Anderson's cluster bound for the Ising model in a tilted field on the infinite kagome lattice

Each site is bonded to its four nearest neighbours. With Pauli matrices, H = Σ J ZᵢZⱼ − Σ h Xᵢ − Σ b Zᵢ. Enclose the ground-state energy per site, e₀, for
  (a) J = −1; h = 5; b = 2
  (b) J = −1; h = 2; b = 2

Bounds are rounded outwards (lower ones down, upper ones up). Percentages come from the rounded numbers as printed.

(a) The lattice contains a triangle, with bonds 1–2, 1–3, 2–3. Let K be the same model on this cluster, with J = −2; h = 5; b = 2. Its couplings total ΣJ = −6, Σh = 15, Σb = 6, which is what H has for 3 sites, counting half of each bond at a site. The lattice's symmetries reach every site and every bond, so all copies of K add up to a multiple of H. Hence e₀ is at least K's lowest level divided by that number of sites.

No off-diagonal element is positive, so by Perron–Frobenius some ground state is nonnegative and has every symmetry. Up to the site permutations (1 2 3) and (1 2), the amplitudes (with their weights) are ψ₁ on ↑↑↑ (1), ψ₂ on ↓↑↑ (3), ψ₃ on ↓↓↑ (3), ψ₄ on ↓↓↓ (1). The weight w counts the configurations that share an amplitude. K is symmetric for the squared norm Σ wψ², and ⟨K⟩ = Σ wψ(Kψ)/Σ wψ². On the amplitudes, K acts as
  (Kψ)₁ = −12ψ₁ − 15ψ₂
  (Kψ)₂ = −5ψ₁ − 10ψ₃
  (Kψ)₃ = −10ψ₂ + 4ψ₃ − 5ψ₄
  (Kψ)₄ = −15ψ₃
For any positive ψ, the lowest level is a weighted average of the entry-by-entry ratios Kψ/ψ, as the overlap of ψ with that nonnegative ground state shows. So the least ratio is a lower bound (Barta). ψ = (57, 23, 13, 11) gives Kψ = (−1029, −415, −233, −195), so e₀ ≥ (−343/19)/3 = −343/57 ≥ −6.0176.

For an upper bound, give every site the unnormalized amplitudes (7, 3) on ↑, ↓, with ⟨Z⟩ = 20/29 and ⟨X⟩ = 21/29. With 2 bonds per site, e₀ ≤ −2·(20/29)·(20/29) − 5·(21/29) − 2·(20/29) = −5005/841 ≤ −5.9512.

Hence −6.0176 ≤ e₀ ≤ −5.9512, a gap of 1.1% of the trial energy's depth below the spectrum's mean (at 0).

(b) The lattice contains a star with four arms, with bonds 1–2, 1–3, 1–4, 1–5. Let K be the same model on this cluster, with J = −2; h = 4 on site 1 and 1 elsewhere; b = 4 on site 1 and 1 elsewhere. Its couplings total ΣJ = −8, Σh = 8, Σb = 8, which is what H has for 4 sites.

Up to the site permutations (2 3 4 5) and (2 3), the amplitudes (with their weights) are ψ₁ on ↑↑↑↑↑ (1), ψ₂ on ↓↑↑↑↑ (1), ψ₃ on ↑↓↑↑↑ (4), ψ₄ on ↓↓↑↑↑ (4), ψ₅ on ↑↓↓↑↑ (6), ψ₆ on ↓↓↓↑↑ (6), ψ₇ on ↑↓↓↓↑ (4), ψ₈ on ↓↓↓↓↑ (4), ψ₉ on ↑↓↓↓↓ (1), ψ₁₀ on ↓↓↓↓↓ (1). Now
  (Kψ)₁ = −16ψ₁ − 4ψ₂ − 4ψ₃
  (Kψ)₂ = −4ψ₁ + 8ψ₂ − 4ψ₄
  (Kψ)₃ = −ψ₁ − 10ψ₃ − 4ψ₄ − 3ψ₅
  (Kψ)₄ = −ψ₂ − 4ψ₃ + 6ψ₄ − 3ψ₆
  (Kψ)₅ = −2ψ₃ − 4ψ₅ − 4ψ₆ − 2ψ₇
  (Kψ)₆ = −2ψ₄ − 4ψ₅ + 4ψ₆ − 2ψ₈
  (Kψ)₇ = −3ψ₅ + 2ψ₇ − 4ψ₈ − ψ₉
  (Kψ)₈ = −3ψ₆ − 4ψ₇ + 2ψ₈ − ψ₁₀
  (Kψ)₉ = −4ψ₇ + 8ψ₉ − 4ψ₁₀
  (Kψ)₁₀ = −4ψ₈ − 4ψ₉
ψ = (97, 16, 17, 4, 4, 2, 1, 1, 1, 1) gives Kψ = (−1684, −276, −295, −66, −60, −18, −15, −9, 0, −8), so e₀ ≥ (−1684/97)/4 = −421/97 ≥ −4.3403.

For an upper bound, give every site the unnormalized amplitudes (6, 1) on ↑, ↓, with ⟨Z⟩ = 35/37 and ⟨X⟩ = 12/37. With 2 bonds per site, e₀ ≤ −2·(35/37)·(35/37) − 2·(12/37) − 2·(35/37) = −5928/1369 ≤ −4.3301.

Hence −4.3403 ≤ e₀ ≤ −4.3301, a gap of 0.24% of the trial energy's depth below the spectrum's mean (at 0).